Ground-state bootstrap of a star of quartic oscillators

On the whole of ℝ⁴, with ħ = 1, H = 0.5p_x² + 0.25p_y² + 0.5p_z² + 0.5p_w² + V and
  V = (x² + y² + z² + w²) + 0.5(x⁴ + y⁴ + z⁴ + w⁴) + 0.25[(x − w)² + (x − z)²] + 0.25(x − y)⁴.
Bound the ground energy E₀ on both sides.

Bounds, including derived ones, are rounded outwards (lower ones down, upper ones up). Widths and growth factors come from the printed numbers, and keep two significant digits.

Expanded, V = 0.75x⁴ − x³y + 1.5x²y² − xy³ + 0.75y⁴ + 0.5z⁴ + 0.5w⁴ + 1.5x² − 0.5xz − 0.5xw + y² + 1.25z² + 1.25w². The ground state is invariant under (x, y, z, w) → (−x, −y, −z, −w) and (z, w) → (w, z). The partial derivatives of V are
  V_x = 3x³ − 3x²y + 3xy² − y³ + 3x − 0.5z − 0.5w
  V_y = −x³ + 3x²y − 3xy² + 3y³ + 2y
  V_z = 2z³ − 0.5x + 2.5z
  V_w = 2w³ − 0.5x + 2.5w
Stationarity, ⟨[H, O]⟩ = 0, gives
  O = xp_x: ⟨p_x²⟩ = 3⟨x⁴⟩ − 3⟨x³y⟩ + 3⟨x²y²⟩ − ⟨xy³⟩ + 3⟨x²⟩ − 0.5⟨xz⟩ − 0.5⟨xw⟩
  O = yp_y: ⟨p_y²⟩ = −2⟨x³y⟩ + 6⟨x²y²⟩ − 6⟨xy³⟩ + 6⟨y⁴⟩ + 4⟨y²⟩
  O = zp_z: ⟨p_z²⟩ = 2⟨z⁴⟩ − 0.5⟨xz⟩ + 2.5⟨z²⟩
  O = 0.5xp_y − yp_x: −0.5⟨x⁴⟩ − 1.5⟨x³y⟩ + 1.5⟨x²y²⟩ − 1.5⟨xy³⟩ + ⟨y⁴⟩ − 2⟨xy⟩ + 0.5⟨yz⟩ + 0.5⟨yw⟩ = 0
  O = xp_z − zp_x: −3⟨x³z⟩ + 3⟨x²yz⟩ − 3⟨xy²z⟩ + 2⟨xz³⟩ + ⟨y³z⟩ − 0.5⟨x²⟩ − 0.5⟨xz⟩ + 0.5⟨z²⟩ + 0.5⟨zw⟩ = 0
  O = xp_w − wp_x: −3⟨x³w⟩ + 3⟨x²yw⟩ − 3⟨xy²w⟩ + 2⟨xw³⟩ + ⟨y³w⟩ − 0.5⟨x²⟩ − 0.5⟨xw⟩ + 0.5⟨zw⟩ + 0.5⟨w²⟩ = 0
So E₀ = ⟨ε⟩, with ε = 2.25x⁴ − 3x³y + 4.5x²y² − 3xy³ + 2.25y⁴ + 1.5z⁴ + 1.5w⁴ + 3x² − xz − xw + 2y² + 2.5z² + 2.5w².

Every state has ⟨O†O⟩ ≥ 0, and the ground state also has ⟨O†[H, O]⟩ ≥ 0, as O cannot lower its energy. For O = ∂_x + W, with a polynomial W, these are ⟨P⟩ ≥ 0 and ⟨N⟩ ≥ 0, where
  P = xV_x + W² − W_x, N = ½V_xx − 2WV_x + 0.5W_x² + 0.25W_y² + 0.5W_z² + 0.5W_w², and likewise in the other variables, with their own ⟨p²⟩ from above as the first term of P.

From below:
  O = ∂_x + 2x − 0.13y − 0.13z − 0.13w: P₁ = 3x⁴ − 3x³y + 3x²y² − xy³ + 7x² − 0.52xy − 1.02xz − 1.02xw + 0.0169y² + 0.0338yz + 0.0338yw + 0.0169z² + 0.0338zw + 0.0169w² − 2
  O = ∂_y − 0.13x + 2.5y − 0.01z − 0.01w: P₂ = −2x³y + 6x²y² − 6xy³ + 6y⁴ + 0.0169x² − 0.65xy + 0.0026xz + 0.0026xw + 10.25y² − 0.05yz − 0.05yw + 0.0001z² + 0.0002zw + 0.0001w² − 2.5
  O = ∂_z − 0.13x − 0.01y + 1.7z − 0.01w: P₃ = 2z⁴ + 0.0169x² + 0.0026xy − 0.942xz + 0.0026xw + 0.0001y² − 0.034yz + 0.0002yw + 5.39z² − 0.034zw + 0.0001w² − 1.7
  O = ∂_w − 0.13x − 0.01y − 0.01z + 1.7w: P₄ = 2w⁴ + 0.0169x² + 0.0026xy + 0.0026xz − 0.942xw + 0.0001y² + 0.0002yz − 0.034yw + 0.0001z² − 0.034zw + 5.39w² − 1.7
  ε − 0.5P₁ − 0.25P₂ − 0.5P₃ − 0.5P₄ = 0.75x⁴ − x³y + 1.5x²y² − xy³ + 0.75y⁴ + 0.5z⁴ + 0.5w⁴ − 0.521125x² + 0.4199xy − 0.02095xz − 0.02095xw − 0.57105y² + 0.0125yz + 0.0125yw − 0.203525z² + 0.01705zw − 0.203525w² + 3.325
This is 3.15 plus a sum of squares, whose exact Gram matrix has size 11.
Hence E₀ ≥ 3.15.

From above:
  O = ∂_x + 2.5x − 0.2y: N₅ = −15x⁴ + 16.2x³y − 16.2x²y² + 6.2xy³ − 0.4y⁴ − 10.5x² − 1.8xy + 2.5xz + 2.5xw + 1.5y² − 0.2yz − 0.2yw + 4.635
  O = ∂_y − 0.2x + 3.1y: N₆ = −0.4x⁴ + 7.4x³y − 19.8x²y² + 19.8xy³ − 18.6y⁴ + 1.5x² − 2.2xy − 7.9y² + 3.4225
  O = ∂_z + 2.1z: N₇ = −8.4z⁴ + 2.1xz − 7.5z² + 3.455
  O = ∂_w + 2.1w: N₈ = −8.4w⁴ + 2.1xw − 7.5w² + 3.455
  −ε − 0.23N₅ − 0.18N₆ − 0.27N₇ − 0.27N₈ = 1.272x⁴ − 2.058x³y + 2.79x²y² − 1.99xy³ + 1.19y⁴ + 0.768z⁴ + 0.768w⁴ − 0.855x² + 0.81xy − 0.142xz − 0.142xw − 0.923y² + 0.046yz + 0.046yw − 0.475z² − 0.475w² − 3.5478
This is −3.98 plus a sum of squares, whose exact Gram matrix has size 10.
Hence E₀ ≤ 3.98.

Give weight 1 to x, y, z and w and weight 2 to each momentum. Both conditions, for all O up to a total weight, and stationarity, for products of two such O, form a semidefinite program in the moments. Its least and greatest ⟨H⟩ bound E₀, and its duals are checked exactly. The width between the bounds is relative to the zero-point energy, E₀ − min V ≈ 3.45.

constraints | free moments | lower | upper | width | seconds
⟨V⟩ with position moments only | 29 | 0 | none | — | 0.05
weight 2, without ⟨O†[H, O]⟩ ≥ 0 | 26 | 3.17 | none | — | 0.07
weight 2 (19 operators) | 26 | 3.17 | 3.83 | 0.19 | 0.1
weight 3 (55 operators) | 88 | 3.44751 | 3.464 | 0.0048 | 1
weight 4 (140 operators) | 228 | 3.4483680 | 3.448441 | 2.1×10⁻⁵ | 18

Trial states give E₀ ≤ 3.469 (Hartree product) and E₀ ≤ 3.4483702 (15 oscillator states a variable). The bootstrap's upper bound passes the first at weight 3.

With constraints left out at weight 3, each bound's distance from the opposite end of the best interval, [3.4483680, 3.4483702], grows by the factor in brackets:

restriction | lower | upper
no O above weight 2 mixes variables | 3.437 (×13) | 3.475 (×1.7)
⟨O†[H, O]⟩ ≥ 0 only to weight 2, stationarity kept | 3.17 (×320) | 3.83 (×24)
no O of weight 3 acts on x | 3.382 (×77) | 3.487 (×2.5)
no O of weight 3 acts on y | 3.427 (×25) | 3.55 (×6.5)
no O of weight 3 acts on z or w | 3.30 (×170) | 3.67 (×14)

The same constraints bound other means. The further columns are uncertified.

mean of | certified at weight 3 | a loose optimum at weight 2, without ⟨O†[H, O]⟩ ≥ 0 | Hartree product state
x² | [0.2208, 0.2235] | 0.25 | 0.22
y² | [0.1781, 0.1803] | 0.20 | 0.17
z² | [0.2510, 0.2539] | 0.29 | 0.25
xy | [0.0207, 0.0229] | 0.014 | 0 within 10⁻⁴
zw | [0.0003, 0.0022] | 0.0023 | 0 within 10⁻⁴
yw | [0.0013, 0.0030] | 0.0017 | 0 within 10⁻⁴
x⁴ | [0.1422, 0.1467] | 0.071 | 0.13
p_x² | [1.1462, 1.1544] | 1.02 | 1.16

The covariance of x and y is in [0.0207, 0.0229], so they are correlated. O = 0.16x + y + 0.04z + 0.04w − 0.02x²y has zero mean, ⟨O[H, O]⟩ ≤ 0.2621 and ⟨O²⟩ ≥ 0.1906, so E₁ − E₀ ≤ 1.376 (diagonalization gives 1.362). The variance of z is at least 0.251, so the dipole sum rule makes its polarizability at least 4 × 0.251² ≥ 0.252.